Raising a lower bound a few operators at a time: two C–N π bonds of glycolonitrile with its C2–C3 bond stretched to 2.00 Å

Glycolonitrile (C₂H₃NO, SMILES OCC#N, with its heavy atoms numbered from the left), with its C2–C3 bond stretched from 1.45 to 2.00 Å. Bond lengths in Å: C3–N 1.14. We keep 4 electrons in 4 atom-centred combinations of RHF/6-31G orbitals, and freeze the other 26. They are 1 = p(C3), 2 = p(N), 3 = p′(C3), 4 = p′(N).

Let a_p and b_p remove an up and a down electron from orbital p, and E_pq = a_p†a_q + b_p†b_q. Then H = Σ h_pq E_pq + ½ Σ (pq|rs) (E_pq E_rs − δ_qr E_ps) is defined by these rounded integrals, with h_pq = h_qp and (pq|rs) = (qp|rs) = (rs|pq). Any others are set to zero. That can drop small repulsion integrals, apart from their mean field, which we add to h. With that and the rounding, this H is only a model of the active space. Energies are in millihartree.
h11 = −1615, h22 = −1856, h33 = −1613, h44 = −1856, h12 = −182, h34 = −183
(11|11) = 632, (11|22) = 373, (11|33) = 566, (11|44) = 363, (22|22) = 753, (22|33) = 364, (22|44) = 675, (33|33) = 633, (33|44) = 373, (44|44) = 753
(12|12) = 6, (13|13) = 33, (24|24) = 39, (34|34) = 6
(11|12) = −9, (11|34) = −8, (22|12) = −15, (22|34) = −14, (33|12) = −9, (33|34) = −8, (44|12) = −14, (44|34) = −15
(12|34) = 4, (13|24) = 5

E₀ is the lowest energy of this finite-basis H for 4 electrons with total spin 0. ⟨H⟩ is linear in the moments γ_pq = ⟨E_pq⟩ and Γ(pq|rs) = ⟨E_pq E_rs⟩ − δ_qr γ_ps, the spin-free one- and two-electron reduced density matrices (RDMs). As H is real, we can take the state to be real, with γ_pq = γ_qp and Γ(pq|rs) = Γ(rs|pq) = Γ(qp|sr). Minimizing ⟨H⟩ over all values of the moments that meet a chosen set of necessary conditions is a semidefinite program, and gives a lower bound (the variational 2-RDM method, or bootstrap).

Our operators are the excitations E_pq, the triplet excitations M_pq = √6 b_p†a_q, the singlet pairs S_pq = b_q a_p + b_p a_q, the triplet pairs T_pq = √6 a_q a_p, the hole pairs S† and T†, and c_p = √2 a_p and c†. The square roots only clear fractions. Averaging a state over all directions of its spin leaves γ and Γ unchanged, so we always do so, for trial states too. Then γ and Γ determine the averages of our operators' products. Normal ordering gives
⟨E_pq†E_rs⟩ = δ_pr γ_qs + Γ(qp|rs)
⟨M_pq†M_rs⟩ = 3δ_pr γ_qs − Γ(qp|rs) − 2Γ(qs|rp)
⟨S_pq†S_rs⟩ = Γ(pr|qs) + Γ(ps|qr)
For holes, add 2δ_pq w_rs + 2δ_rs w_pq − δ_ps w_rq − δ_rq w_ps to each Γ(pq|rs), where w = δ − γ.

The N-representability conditions that we impose are:
- Sum rules, two for the number of electrons and one for the total spin: R = Σ γ_pp − 4, R_pq = Σ_r Γ(pq|rr) − 3γ_pq and V_pq = Σ_r Γ(pr|rq) are zero.
- Box bounds: 0 ≤ γ_pp ≤ 2, 0 ≤ Γ(pp|qq) ≤ 4, and any other γ is within ±1 and Γ within ±2.
- ⟨A†A⟩ ≥ 0 for each single operator A above.
- The square O†O has ⟨O†O⟩ ≥ 0 for every real combination O of the operators in a chosen basis, so that their moment matrix ⟨A†B⟩ is positive semidefinite. It has a block for each type of operator, and the constant 1 counts as type E. Complete blocks give the P (S, T), Q (S†, T†) and G (E, M) conditions.

This H is small enough to diagonalize, so we do that first. To make a trial state, we take the main kets of the exact lowest state, and optimize and round their amplitudes. This trial state, which we don't normalize, gives an upper bound. In its kets, pq creates the singlet pair a_p†b_q† + a_q†b_p†, and pp creates a_p†b_p†.
ψ = 50|12 34⟩ + 39|12 44⟩ + 39|22 34⟩ + 38|11 44⟩ + 38|22 33⟩ + 30|11 34⟩ + 30|12 33⟩ + 21|22 44⟩ + 13|11 33⟩ + 5|13 24⟩ − 3|11 22⟩ − 3|33 44⟩
Its energy is U ≈ −4876.862, and its correlation energy, counted from the determinant of its most occupied natural orbitals, is 83. The orbitals hold 0.93, 1.07, 0.93 and 1.07 electrons. By the gap we mean U minus the lower bound, and by a gain or loss a rise or fall of the lower bound. We also solve with complete blocks beforehand, and use that bound and E₀ to judge our progress and decide when to stop.

We start with an empty basis. The bound is then −5901.

At each step we look for single operators or small groups that would rule out the current minimizer, and shortlist them, mainly by cheap estimates that use ψ. We try each candidate by solving again, and keep the one that raises the bound most per operator. Those that we show or work through are picked afterwards: the winner, and a sample that favours large gains and violations. Choices are made before rounding, and ties or very near ties are broken arbitrarily. Gains, losses and computed bounds follow from the rounded gaps, so a very small gain or loss shows as zero. Moments, matrix entries, weights and other diagnostics are each rounded from unrounded values, so they can disagree in the last digits, or show as zero when small. Numbers are computed in floating point unless they are called proved. Proved bounds are rounded outwards, and the windows between them come from the printed numbers, as do percentages. By the minimizer we mean the optimal moments, taken near their analytic centre if they aren't unique.

The dual solution is a certificate: it writes ⟨H⟩ as the bound plus nonnegative terms, such as weighted squares. A term's slack is its value in ψ, so the slacks add up to the gap and show where the bound, or ψ, falls short. In a tight certificate, an operator's square can therefore have a large weight only if the operator nearly annihilates ψ. A certificate's split into squares isn't unique, so squares that we quote in different places can come from different splits.

Step 1. The gap is 1024. We try 22 candidates, and show 6.
Terms with most slack, taking at most one from each block: 39(2 + Γ(24|24)) has 77; 33(2 + Γ(13|13)) has 65; the square of T13 with weight 44 has 53.
The off-diagonal moments that lower the minimizer's energy most, relative to ψ, are Γ(24|24) = −2 (−0.02 in ψ; coefficient 39 in ⟨H⟩, counting every term with this moment), Γ(13|13) = −2 (−0.02 in ψ; coefficient 33 in ⟨H⟩), Γ(12|22) = 2 (0.51 in ψ; coefficient −30 in ⟨H⟩) and Γ(34|44) = 2 (0.51 in ψ; coefficient −30 in ⟨H⟩).
Gains from some candidates: E24 and E42 → 39; M21 and M43 → 30; M34 and M44 → 28; S11 and S33 → 66; S22 and S44 → 78; S22† and S44† → 78.
A larger group can help where its members can't. So when progress is slow, we may also add many of a block's operators at once, and repeatedly drop those that the certificate needs least. Of the groups along the way that are small enough for one step (never over 14) and keep over 15% of the gain that the pruning starts with, we take the one that gains most per operator. Blocks that are hardly violated or lack fewer than four operators are left out. A dash means that the operators added gain too little to be worth pruning, or that pruning left no such group.
block | lowest eigenvalue if complete | missing operators | gain from all | group left by pruning | its gain | per operator
E | −10 | 17 | 962 | 1, E22, E44 | 435 | 145
M | −11 | 16 | 740 | M12, M21, M22, M23, M24, M32, M42 | 387 | 55
S | −8.5 | 10 | 581 | S11, S12, S13, S14, S22, S23, S24, S33, S34, S44 | 581 | 58
S† | −8.2 | 10 | 576 | S11†, S12†, S13†, S14†, S22†, S23†, S24†, S33†, S34†, S44† | 576 | 58
T | −4.4 | 6 | 292 | T13, T14, T23, T24 | 292 | 73
T† | −4.4 | 6 | 292 | T13†, T14†, T23†, T24† | 292 | 73
We keep the constant, E22 and E44.

Step 2. The gap is 589. We try 22 candidates, and show 12.
Terms with most slack: the square of E22 + E44 − 2 with weight 228 has 124; 39(2 + Γ(24|24)) has 77.
(a) The minimizer has Γ(12|43) = −2 (1.08 in ψ; coefficient 8 in ⟨H⟩) and Γ(12|34) = −2 (0.71 in ψ; coefficient 8 in ⟨H⟩). For A = E21, B = E22, C = E34 and D = E43,
⟨A†A⟩ = γ11 + Γ(12|21) = 1
⟨A†B⟩ = γ12 + Γ(12|22) = 3, ⟨B†B⟩ = γ22 + Γ(22|22) = 1
⟨A†C⟩ = Γ(12|34) = −2, ⟨B†C⟩ = Γ(22|34) = 2, ⟨C†C⟩ = γ44 + Γ(34|43) = 1
⟨A†D⟩ = Γ(12|43) = −2, ⟨B†D⟩ = Γ(22|34) = 2, ⟨C†D⟩ = Γ(34|34) = −2, ⟨D†D⟩ = γ33 + Γ(34|43) = 1
So O = A − B + 0.9C + 0.9D has ⟨O†O⟩ = −20, against 3.0 in ψ.
Adding E21, E34 and E43 would constrain γ12, γ34, Γ(12|43), Γ(12|34) and 5 more, whose box-bound terms have slack 29 + 28 + 25 + 22 + 75 = 179. They gain 216, and separately they gain 34, 26 and 40.
(b) The minimizer has Γ(12|43) = −2 (1.08 in ψ; coefficient 8 in ⟨H⟩) and Γ(11|34) = −0.23 (0.86 in ψ; coefficient −16 in ⟨H⟩). For A = M13, B = M14 and C = M24,
⟨A†A⟩ = 3γ33 − 2Γ(11|33) − Γ(13|31) = 2
⟨A†B⟩ = 3γ34 − 2Γ(11|34) − Γ(13|41) = 4.07, ⟨B†B⟩ = 3γ44 − 2Γ(11|44) − Γ(14|41) = 0
⟨A†C⟩ = −2Γ(12|43) − Γ(13|42) = 6, ⟨B†C⟩ = −2Γ(12|44) − Γ(14|42) = −3.39, ⟨C†C⟩ = 3γ44 − 2Γ(22|44) − Γ(24|42) = 2
So O = A − B − C has ⟨O†O⟩ = −23, against 2.2 in ψ.
Adding M13, M14 and M24 would constrain γ34, Γ(12|43), Γ(13|42) and Γ(12|44), whose box-bound terms have slack 28 + 25 + 15 + 10 = 78. They gain 25.
Gains from other candidates: E12, E21 and E43 → 216; E21 and E43 → 94; E34 and E43 → 139; E43 → 40; M24 and M42 → 52; M31, M32 and M42 → 26; S11 and S33 → 66; S22 and S44 → 78; S11† and S33† → 66; S22† and S44† → 78.
We keep E21, E34 and E43. The new certificate has E34 in the square of E44 + 0.67 E22 + 0.59 E34 − 2.36 + …, with weight 129, and its cross terms with E34 supply all of the coefficient −366 of γ34 in ⟨H⟩.

Step 3. The gap is 373. We try 22 candidates, and show 13.
(a) The minimizer has Γ(24|24) = −2 (−0.02 in ψ; coefficient 39 in ⟨H⟩), γ22 = 1, γ44 = 1.00, Γ(22|44) = 1.00 and Γ(24|42) = −1. For O = M24 − M42,
⟨O†O⟩ = [3γ44 − 2Γ(22|44) − Γ(24|42)] + [3γ22 − 2Γ(22|44) − Γ(24|42)] + 6Γ(24|24) = 2.00 + 2.00 − 12.00 = −8.00, against 3.3 in ψ.
Adding M24 and M42 would constrain Γ(24|24), whose box-bound term has slack 77. They gain 52.
(b) The minimizer has Γ(12|12) = −2 (0.33 in ψ; coefficient 6 in ⟨H⟩), Γ(12|44) = 1.50 (1.00 in ψ; coefficient −28 in ⟨H⟩), γ11 = 1, Γ(12|21) = 1 and Γ(44|44) = 0.25. For O = E44 − 0.9 E12 − 0.9 E21,
⟨O†O⟩ = [γ44 + Γ(44|44)] + 0.81[γ22 + Γ(12|21)] + 0.81[γ11 + Γ(12|21)] − 3.6Γ(12|44) + 1.62Γ(12|12) = 1.25 + 1.62 + 1.62 − 5.40 − 3.24 = −4.15, against 1.1 in ψ.
Adding E12 would constrain γ12 and Γ(12|12), whose box-bound terms have slack 28 + 14 = 42. It gains 62.
(c) The minimizer has Γ(13|13) = −2 (−0.02 in ψ; coefficient 33 in ⟨H⟩), γ33 = 1.00, Γ(11|33) = 1.00 and Γ(13|31) = −1.00. For O = M13 − M31,
⟨O†O⟩ = [3γ33 − 2Γ(11|33) − Γ(13|31)] + [3γ11 − 2Γ(11|33) − Γ(13|31)] + 6Γ(13|13) = 2.00 + 2.00 − 12.00 = −8.00, against 3.3 in ψ.
Adding M13 and M31 would constrain Γ(13|13), whose box-bound term has slack 65. They gain 44.
Gains from other candidates: E13 and E42 → 20; E24 and E42 → 78; E31 and E42 → 20; M12 and M21 → 12; S11 and S33 → 65; S22 and S44 → 76; S11† and S22† → 12; S11†, S22† and S44† → 89; S11† and S33† → 62; S22† and S44† → 77.
We keep E12, which moves an electron from p(N) to p(C3). The new certificate has E12 in the square of E22 + 0.55 E12 + 0.39 E44 − 2.04 + …, with weight 116, and its cross terms with E12 supply −261 of the coefficient −364 of γ12 in ⟨H⟩.

Step 4. The gap is 311. We try 22 candidates, and show 11.
Terms with most slack: 39(2 + Γ(24|24)) has 77; 33(2 + Γ(13|13)) has 65.
(a) The minimizer has Γ(13|24) = −2 (0.02 in ψ; coefficient 10 in ⟨H⟩), Γ(24|24) = −2 (−0.02 in ψ; coefficient 39 in ⟨H⟩), Γ(13|42) = −2 (−0.49 in ψ; coefficient 10 in ⟨H⟩), γ22 = 1, γ33 = 1, γ44 = 1, Γ(13|31) = −0.57 and Γ(24|42) = −0.87. For O = E13 + E24 + E42,
⟨O†O⟩ = [γ33 + Γ(13|31)] + [γ44 + Γ(24|42)] + [γ22 + Γ(24|42)] + 2Γ(13|42) + 2Γ(13|24) + 2Γ(24|24) = 0.43 + 0.13 + 0.13 − 4.00 − 4.00 − 4.00 = −11.31, against 0.5 in ψ.
Adding E13, E24 and E42 would constrain Γ(24|24), Γ(13|24) and Γ(13|42), whose box-bound terms have slack 77 + 20 + 15 = 112. They gain 112, though none of them helps alone.
(b) The minimizer has Γ(11|11) = 0 (0.31 in ψ), Γ(11|22) = 1 (0.63 in ψ), Γ(11|12) = 0.57 (0.42 in ψ; coefficient −18 in ⟨H⟩), γ11 = 1, γ12 = 1, Γ(12|21) = 1, Γ(12|22) = 0.5 and Γ(22|22) = 0.30. For O = E11 − 0.6 E12 − 0.4 E22,
⟨O†O⟩ = [γ11 + Γ(11|11)] + 0.36[γ22 + Γ(12|21)] + 0.16[γ22 + Γ(22|22)] − 1.2[γ12 + Γ(11|12)] − 0.8Γ(11|22) + 0.48Γ(12|22) = 1.00 + 0.72 + 0.21 − 1.88 − 0.80 + 0.24 = −0.51, against 0.20 in ψ.
Adding E11 would constrain γ12, whose box-bound term has slack 9. It gains 59.
(c) The minimizer has Γ(13|13) = −2 (−0.02 in ψ; coefficient 33 in ⟨H⟩) and Γ(33|33) = 0. For O = S11 + S33,
⟨O†O⟩ = 2Γ(11|11) + 2Γ(33|33) + 4Γ(13|13) = 0.00 + 0.00 − 8.00 = −8.00, against 1.1 in ψ.
Adding S11 and S33 would constrain Γ(13|13), whose box-bound term has slack 65. They gain 66.
Gains from other candidates: E33 → 59; M13 and M31 → 53; M13, M31 and M42 → 53; M21 and M43 → 13; M24 and M42 → 50; S22 and S44 → 66; S11† and S33† → 66; S22† and S44† → 66.
We keep E11, which counts the electrons in p(C3). The operator E11 − 0.9 E12 takes an electron from the antibonding combination of p(C3) and p(N), φ1 − 0.9φ2 (where φ_p is orbital p), which holds only 0.07 electrons. So its square averages to only 0.17 in ψ, against 1.2 for E11 alone. The new certificate has E11 in the square of E11 + 0.95 E44 − 0.34 E12 − 2.01 + …, with weight 107, and its cross terms with E11 supply −73 of the coefficient −364 of γ12 in ⟨H⟩.

In tables, O combines the new operators, and perhaps some already in the basis, so that its square has a negative average at the minimizer.

Step 5. The gap is 251.6. We try 22 candidates, and show 10.
Off the diagonal, the energy is lowered most by Γ(24|24) = −2 (−0.02 in ψ; coefficient 39 in ⟨H⟩), Γ(13|13) = −2 (−0.02 in ψ; coefficient 33 in ⟨H⟩) and Γ(13|24) = −2 (0.02 in ψ; coefficient 10 in ⟨H⟩).
add | O | ⟨O†O⟩ | in ψ | gain
E13, E24, E31, E42 | E13 + E24 + E31 + E42 | −24 | <0.1 | 164.1
E13, E24, E42 | E13 + E24 + E42 | −12 | 0.5 | 110.3
M13, M24, M42 | M42 − 0.9 M24 − 0.3 M13 | −8.3 | 2.3 | 51.6
M13, M31 | M13 − M31 | −7.9 | 3.3 | 43.6
M14, M32 | M14 − M32 | −5.8 | 3.1 | 4.4
M23, M41 | M23 − M41 | −6.3 | 2.3 | 5.7
M24, M42 | M24 − M42 | −7.9 | 3.3 | 51.6
S11, S33 | S11 + S33 | −7.1 | 1.1 | 57.4
S22, S44 | S22 + S44 | −6.8 | 1.7 | 62.9
S22†, S44† | S22† + S44† | −7.1 | 1.1 | 66.4
We keep E13, E24, E31 and E42.

If a square averages to −v at the minimizer, forcing it up to zero should raise the bound by about kv²/2, where k is its stiffness. A new operator often gains more than that, since it allows other squares too. One extra solve gives the stiffness of every square: 1/k = gᵀ(∇²Φ)⁻¹g, where g is the gradient of that average with respect to the independent moments, and Φ = −μ Σ log det is the interior-point solver's barrier, summed over the blocks and scalar inequalities, at the central path's point with μ = gap/200. These estimates can be a poor guide, so we leave them out at steps where box bounds account for much of the gap.

Step 6. The gap is 87.5. We try 22 candidates, and show 8.
Terms with most slack: the square of E24 + E42 − 0.82 E13 − 0.82 E31 with weight 9.3 has 29.
(a) The minimizer has Γ(33|44) = 0.94 (0.63 in ψ), Γ(34|43) = 0.94 (0.62 in ψ; coefficient 6 in ⟨H⟩), γ34 = 0.99 (0.93 in ψ; coefficient −366 in ⟨H⟩), γ33 = 0.94, γ44 = 1.06, Γ(34|44) = 0.54 and Γ(44|44) = 0.59. For O = M43 − 0.6 M44,
⟨O†O⟩ = [3γ33 − 2Γ(33|44) − Γ(34|43)] + 0.36[3γ44 − 3Γ(44|44)] − 1.2[3γ34 − 3Γ(34|44)] = 0.00 + 0.51 − 1.62 = −1.11, against 0.08 in ψ.
Adding M43 and M44 would give the enlarged matrix the lowest eigenvalue −0.82, whose eigenvector's square has stiffness 48, which suggests a gain of 16. They gain 13.5.
(b) The minimizer has Γ(13|42) = 0 (−0.49 in ψ; coefficient 10 in ⟨H⟩), Γ(12|43) = 1.31 (1.08 in ψ; coefficient 8 in ⟨H⟩), Γ(11|33) = 0.54, Γ(13|31) = −0.54, Γ(22|44) = 0.79 and Γ(24|42) = −0.67. For O = M13 + M24,
⟨O†O⟩ = [3γ33 − 2Γ(11|33) − Γ(13|31)] + [3γ44 − 2Γ(22|44) − Γ(24|42)] − 2[2Γ(12|43) + Γ(13|42)] = 2.28 + 2.27 − 5.24 = −0.69, against 0.082 in ψ.
Adding M13 and M24 would give eigenvalue −0.35 and stiffness 4.5, so we expect 0.3. They gain 0.0.
Gains from other candidates: E41 → 0.0; M11 and M21 → 13.2; M11, M33 and M44 → 10.3; M33 and M43 → 13.5; M33 and M44 → 10.3; S14† and S23† → 12.6.
We keep M43 and M44. The operator M44 − 1.1 M43 takes an electron from the antibonding combination of p′(N) and p′(C3), φ4 − 1.1φ3, which holds only 0.07 electrons. So its square averages to only 0.20 in ψ, against 1.9 for M44 alone. The new certificate has M44 in the square of M43 − 0.65 M44, with weight 54, and its cross terms with M44 supply −213 of the coefficient −366 of γ34 in ⟨H⟩.

Step 7. The gap is 74.0. We try 23 candidates, and show 11.
(a) The minimizer has Γ(13|13) = −0.94 (−0.02 in ψ; coefficient 33 in ⟨H⟩). For A = M13, B = M31 and C = M24,
⟨A†A⟩ = 3γ33 − 2Γ(11|33) − Γ(13|31) = 1.38
⟨A†B⟩ = −3Γ(13|13) = 2.83, ⟨B†B⟩ = 3γ11 − 2Γ(11|33) − Γ(13|31) = 1.21
⟨A†C⟩ = −2Γ(12|43) − Γ(13|42) = −2.31, ⟨B†C⟩ = −Γ(13|24) − 2Γ(14|23) = −0.07, ⟨C†C⟩ = 3γ44 − 2Γ(22|44) − Γ(24|42) = 1.21
So O = A − 0.8B + 0.6C has ⟨O†O⟩ = −4.6, against 1.4 in ψ.
Adding M13, M24 and M31 would give eigenvalue −2.3 and stiffness 0.16, so we expect 0.4. They gain 3.5, though none of them helps alone.
(b) The minimizer has Γ(34|34) = 0.05 (0.33 in ψ; coefficient 6 in ⟨H⟩), γ33 = 0.97, γ34 = 0.93, γ44 = 1.03, Γ(33|44) = 0.68, Γ(34|43) = 0.68, Γ(34|44) = 0.48 and Γ(44|44) = 0.34. For O = M44 + 0.9 M34 − 0.9 M43,
⟨O†O⟩ = [3γ44 − 3Γ(44|44)] + 0.81[3γ44 − 2Γ(33|44) − Γ(34|43)] + 0.81[3γ33 − 2Γ(33|44) − Γ(34|43)] − 5.4Γ(34|44) − 1.8[3γ34 − 3Γ(34|44)] + 4.86Γ(34|34) = 2.07 + 0.85 + 0.70 − 2.59 − 2.43 + 0.24 = −1.16, against 0.26 in ψ.
Adding M34 would give eigenvalue −0.46 and stiffness 81, so we expect 8.6. It gains 18.3.
Gains from other candidates: E23 → 0.0; E32 → 0.0; E41 → 0.0; M13 and M31 → 0.1; M13, M31 and M42 → 3.5; S11, S12 and S33 → 1.0; S11 and S33 → 0.1; S14 and S23 → 3.9; S22† and S44† → 0.1.
We keep M34, which moves an electron from p′(N) to p′(C3) and flips its spin. The operator M34 + 1.1 M44 puts an electron into the bonding combination of p′(C3) and p′(N), φ3 + 1.1φ4, which already holds 1.93 electrons. So its square averages to only 0.25 in ψ, against 1.3 for M34 alone. The new certificate has M34 in the square of M44 − 0.73 M43 + 0.64 M34, with weight 36.

Step 8. The gap is 55.7. We try 33 candidates, and show 9.
Slack in each block or other part of the certificate, leaving out any that rounds to zero: single operators 2, E 53, M 1.
Terms with most slack: the square of E42 + 0.99 E24 − 0.82 E13 − 0.82 E31 with weight 9.4 has 29.
Off the diagonal, the energy is lowered most by Γ(24|24) = −0.93 (−0.02 in ψ; coefficient 39 in ⟨H⟩), Γ(13|13) = −0.93 (−0.02 in ψ; coefficient 33 in ⟨H⟩) and Γ(12|12) = 0.00 (0.33 in ψ; coefficient 6 in ⟨H⟩).
add | lowest eigenvector of the enlarged matrix | eigenvalue −v | eigenvector's square in ψ | k | kv²/2 | gain
E14, E23, E41 | 0.5 E23 + 0.4 E13 − 0.4 E14 − 0.4 E24 + … | −0.79 | 0.045 | 0.25 | 0.1 | 16.1
M11 | 0.7 M44 + 0.5 M34 − 0.4 M43 − 0.2 M11 | −0.14 | 0.18 | 13 | 0.1 | 0.0
M13, M24, M31 | 0.7 M13 − 0.6 M31 + 0.4 M24 | −2.2 | 0.70 | 0.13 | 0.3 | 0.0
M13, M31 | 0.7 M13 − 0.7 M31 | −1.5 | 1.7 | 1.5 | 1.7 | 0.0
M21 | 0.6 M43 + 0.6 M21 + 0.4 M34 − 0.03 M44 | −0.75 | 0.38 | 0.10 | <0.1 | 0.0
M22 | 0.7 M44 + 0.5 M34 − 0.4 M43 + 0.2 M22 | −0.14 | 0.17 | 23 | 0.2 | 0.0
M24, M42 | 0.7 M42 − 0.7 M24 | −1.5 | 1.7 | 1.5 | 1.7 | 0.0
S11, S33 | 0.7 S11 + 0.7 S33 | −1.3 | 0.57 | 5.9 | 5.0 | 0.0
S22†, S44† | 0.7 S22† + 0.7 S44† | −1.3 | 0.57 | 6.0 | 5.1 | 0.0
We keep E14, E23 and E41. The operator E14 + 1.1 E24 puts an electron into the bonding combination of p(C3) and p(N), φ1 + 1.1φ2, which already holds 1.93 electrons. So its square averages to only 0.091 in ψ, against 0.58 for E14 alone. The new certificate has E14 in the square of E14 + 0.78 E24 − 0.7 E13 + 0.25 E42 + …, with weight 26.

Step 9. The gap is 39.6. We try 22 candidates, and show 9.
Slack by part: single operators 0.8, E 38.0, M 0.8.
Terms with most slack: the square of E22 + 0.84 E44 − 0.28 E21 − 1.69 + … with weight 260 has 13.
(a) The minimizer has Γ(12|12) = −0.04 (0.33 in ψ; coefficient 6 in ⟨H⟩), γ11 = 0.94, γ12 = 0.92, γ22 = 1.06, Γ(11|11) = 0.21, Γ(11|12) = 0.42, Γ(11|22) = 0.73 and Γ(12|21) = 0.73. For O = M21 + 0.9 M11 − 0.9 M12,
⟨O†O⟩ = [3γ11 − 2Γ(11|22) − Γ(12|21)] + 0.81[3γ11 − 3Γ(11|11)] + 0.81[3γ22 − 2Γ(11|22) − Γ(12|21)] − 5.4Γ(11|12) + 5.4Γ(12|12) − 1.62[3γ12 − 3Γ(11|12)] = 0.63 + 1.77 + 0.80 − 2.27 − 0.22 − 2.43 = −1.72, against 0.53 in ψ.
Adding M11, M12 and M21 would give eigenvalue −1.0 and stiffness 17, so we expect 8.5. They gain 22.6, and separately they gain 1.7, 3.3 and 3.6.
(b) The minimizer has Γ(24|42) = −0.71 (−0.58 in ψ; coefficient 39 in ⟨H⟩). For A = S24† and B = S14†,
⟨A†A⟩ = 2 − γ22 − γ44 + Γ(22|44) + Γ(24|42) = 0.184
⟨A†B⟩ = −γ12 + Γ(12|44) + Γ(14|42) = −0.413, ⟨B†B⟩ = 2 − γ11 − γ44 + Γ(11|44) + Γ(14|41) = 0.74
So O = A + 0.5B has ⟨O†O⟩ = −0.044, against 0.049 in ψ.
Adding S14† and S24† would give eigenvalue −0.035 and stiffness 910, so we expect 0.6. They gain 0.5.
Gains from other candidates: E32 → 0.0; M11 → 1.7; M12 → 3.3; M12, M21 and M22 → 22.6; M21 → 3.6; M22 → 1.7; S11†, S12† and S22† → 16.5.
We keep M11, M12 and M21. The operator M11 + 1.1 M21 puts an electron into the bonding combination of p(C3) and p(N), φ1 + 1.1φ2, which already holds 1.93 electrons. So its square averages to only 0.20 in ψ, against 1.9 for M11 alone. The new certificate has M11 in the square of M11 + 0.72 M21 − 0.66 M12 + 0.12 M44 + …, with weight 34, and its cross terms with M11 supply −132 of the coefficient −364 of γ12 in ⟨H⟩.

Steps 10 to 13, showing only what we keep:
step | gap | add | O | ⟨O†O⟩ | in ψ | gain
10 | 17.02 | E32 | E13 − 0.9 E32 + 0.8 E31 − 0.7 E14 | −1.1 | 0.17 | 7.96
11 | 9.06 | M22 | M43 − 0.9 M12 − 0.7 M22 − 0.6 M44 | −0.057 | 0.18 | 2.04
12 | 7.02 | M23, M32, M41, M42 | M42 + 0.7 M32 − 0.7 M41 − 0.4 M23 | −0.34 | 0.20 | 1.07
13 | 5.95 | M31 | M41 + 0.9 M31 − 0.9 M32 − 0.7 M42 | −0.14 | 0.032 | 0.37

Step 14. The gap is 5.58. We try 12 candidates, and show 7.
Off the diagonal, the energy is lowered most by Γ(24|24) = −0.10 (−0.02 in ψ; coefficient 39 in ⟨H⟩), Γ(13|13) = −0.10 (−0.02 in ψ; coefficient 33 in ⟨H⟩) and Γ(13|42) = −0.53 (−0.49 in ψ; coefficient 10 in ⟨H⟩).
Gains from some candidates: M13 → 0.06; M13, M14 and M24 → 0.18; M24 → 0.06; S11, S33 and S34 → 0.20; S22, S34 and S44 → 0.06; S12†, S22† and S44† → 0.19; T12 and T34 → 0.05.
We again try pruning whole blocks.
block | lowest eigenvalue if complete | missing operators | gain from all | group left by pruning | its gain | per operator
M | −0.088 | 4 | 0.18 | M14, M24 | 0.17 | 0.085
S | −0.074 | 10 | 0.89 | S11, S22, S33, S34, S44 | 0.70 | 0.14
S† | −0.074 | 10 | 0.88 | S11†, S12†, S22†, S33†, S44† | 0.69 | 0.14
T | −0.027 | 6 | 0.05 | – | – | –
T† | −0.027 | 6 | 0.05 | – | – | –
We keep S11, S22, S33, S34 and S44.

With 33 operators added, the bound is −4881.74 and the gap is 4.88. We stop here to keep the program small.

To judge what completing one block would gain, we can add up kv²/2 over the negative eigenvectors that it would have at the last minimizer:
block | lowest eigenvalue | Σ kv²/2 | gain
E | 0 | 0 | 0.00
M | −0.010 | 0.03 | 0.08
S | −0.019 | 0.08 | 0.19
S† | −0.035 | 0.16 | 0.28
T | −0.013 | 0.18 | 0.14
T† | −0.013 | 0.18 | 0.14
Completing every block, which gives all of P, Q and G, would leave a gap of 2.895. Adding the T1 and T2 conditions as well, ⟨O†O + OO†⟩ ≥ 0 for every cubic O, would leave 0.920.

A cheaper search takes the candidate with the highest score per operator at each step, without trying the others. Let −v be the lowest eigenvalue that the candidate's block would have at the minimizer, and s the average in ψ of that eigenvector's square. To offset the factors √6, we divide the violations in blocks M, T and T† by 3 before comparing them. From the same start, each score picks up to 14 operators, and stops sooner if it finds no candidate that fits. These are its picks, and the gap after each:
By the violation v: S11 and S22 → 1012; S33 → 946; S44 → 856; S12 → 832; S34 → 804; S14, S23 and S24 → 788; S13 → 443; E14 and E23 → 429; E12 and E34 → 426.
By the relative violation v/(v + s): E13 and E24 → 1014; E31 → 953; E42 → 912; S12 and S22 → 888; S11 → 876; S33 → 844; S44 → 802; S34 → 774; E23 → 774; E14 → 773; E41 → 772; E32 → 772.
By their product v²/(v + s): S11 and S33 → 958; S22 → 946; S44 → 856; S12 → 832; S34 → 804; S13, S14, S23 and S24 → 443; E14 and E23 → 429; E21 and E43 → 426.
The search above, which also added many operators at once and pruned them, left 74.0 after 14 operators.

For a proof in whole numbers, we take the conditions that we chose, and leave out operators or split blocks wherever that loses little. We then search for whole numbers near their sum-of-squares certificate for 10⟨H⟩, by lattice reduction and simulated annealing, having found nothing good enough for 4⟨H⟩. Each Gram matrix Z below is given by its lower triangle. It is positive semidefinite, since in Gaussian elimination no pivot is negative, and a zero pivot has only zeros beside it, and so Σ Z_AB ⟨A†B⟩ ≥ 0.

1: 19735
E22: −8701 4253
E44: −7780 3319 3756
E11: −2980 999 546 1461
E43: 2575 −1004 −1224 −302 425
E21: 1389 −925 −682 263 139 405
E34: −2061 798 1016 206 −349 −120 291
E12: −1221 801 586 −204 −122 −341 104 288
Pivots: 19735, 417, 659, 2.7, 0.39, 0.04, 0.17, 0.02

E13: 805
E31: 91 664
E24: 309 49 586
E42: 19 183 183 490
E41: 19 271 −76 −209 296
E23: 276 11 −169 −64 26 261
E32: 7 −283 44 119 −245 0 215
E14: −266 35 128 76 −10 −229 −17 208
Pivots: 805, 654, 467, 376, 0.50, 0.45, 0.14, 0.09

M22: 257
M44: 214 191
M21: −206 −172 167
M43: −165 −146 133 112
M12: 165 138 −131 −106 107
M34: 145 130 −116 −99 94 89
Pivots: 257, 13, 1.9, 0.18, 0.15, 0.12

M41: 46
M31: 33 32
M42: −28 −12 25
M32: −30 −22 18 20
M23: 9 6 −6 −6 2
Pivots: 46, 8.3, 0.10, 0, 0.15

S33: 101
S34: −95 98
S44: 41 −50 32
S11: 37 −27 5 22
S22: −9 1 6 −11 8
Pivots: 101, 8.6, 0.23, 1, 0.09

Sum rules: −7271 R + 2160 R11 − 268 R12 + 120 R22 + 3564 R33 + 164 R34 + 470 R44 − 506 V11 − 30 V12 + 147 V22 − 601 V33 + 56 V34 + 48 V44
Subtract the averages of all these from 10⟨H⟩. For example, these coefficients of 10⟨H⟩ split as follows:
γ12: −3640 = −2906 (E) − 1536 (M) + 804 (sum rules) − 2 (remainder)
γ34: −3660 = −2290 (E) − 876 (M) − 492 (sum rules) − 2 (remainder)
Γ(12|22): −300 = −248 (E) + 246 (M) − 298 (sum rules)
Γ(12|33): −180 = 88 (M) − 268 (sum rules)
Γ(12|44): −280 = −192 (E) + 180 (M) − 268 (sum rules)
Γ(22|34): −280 = −412 (E) − 32 (M) + 164 (sum rules)
Γ(24|42): 390 = 1076 (E) − 881 (M) + 195 (sum rules)
Γ(34|44): −300 = −416 (E) + 96 (M) − 200 (S) + 220 (sum rules)
The remainder is −48819 − 2γ12 − 2γ34 + Γ(11|11), which by the box bounds is at least −48823.
So E₀ ≥ −48823/10. The computed bound was −4881.74, so this shorter proof gives up 0.56.

With the trial state, we have proved −4882.30 ≤ E₀ ≤ −4876.86, a window of 5.44, or 6.6% of ψ's correlation energy. Our earlier diagonalization gave E₀ ≈ −4876.93, so the lower bound is off by 5.37 and the upper by 0.07.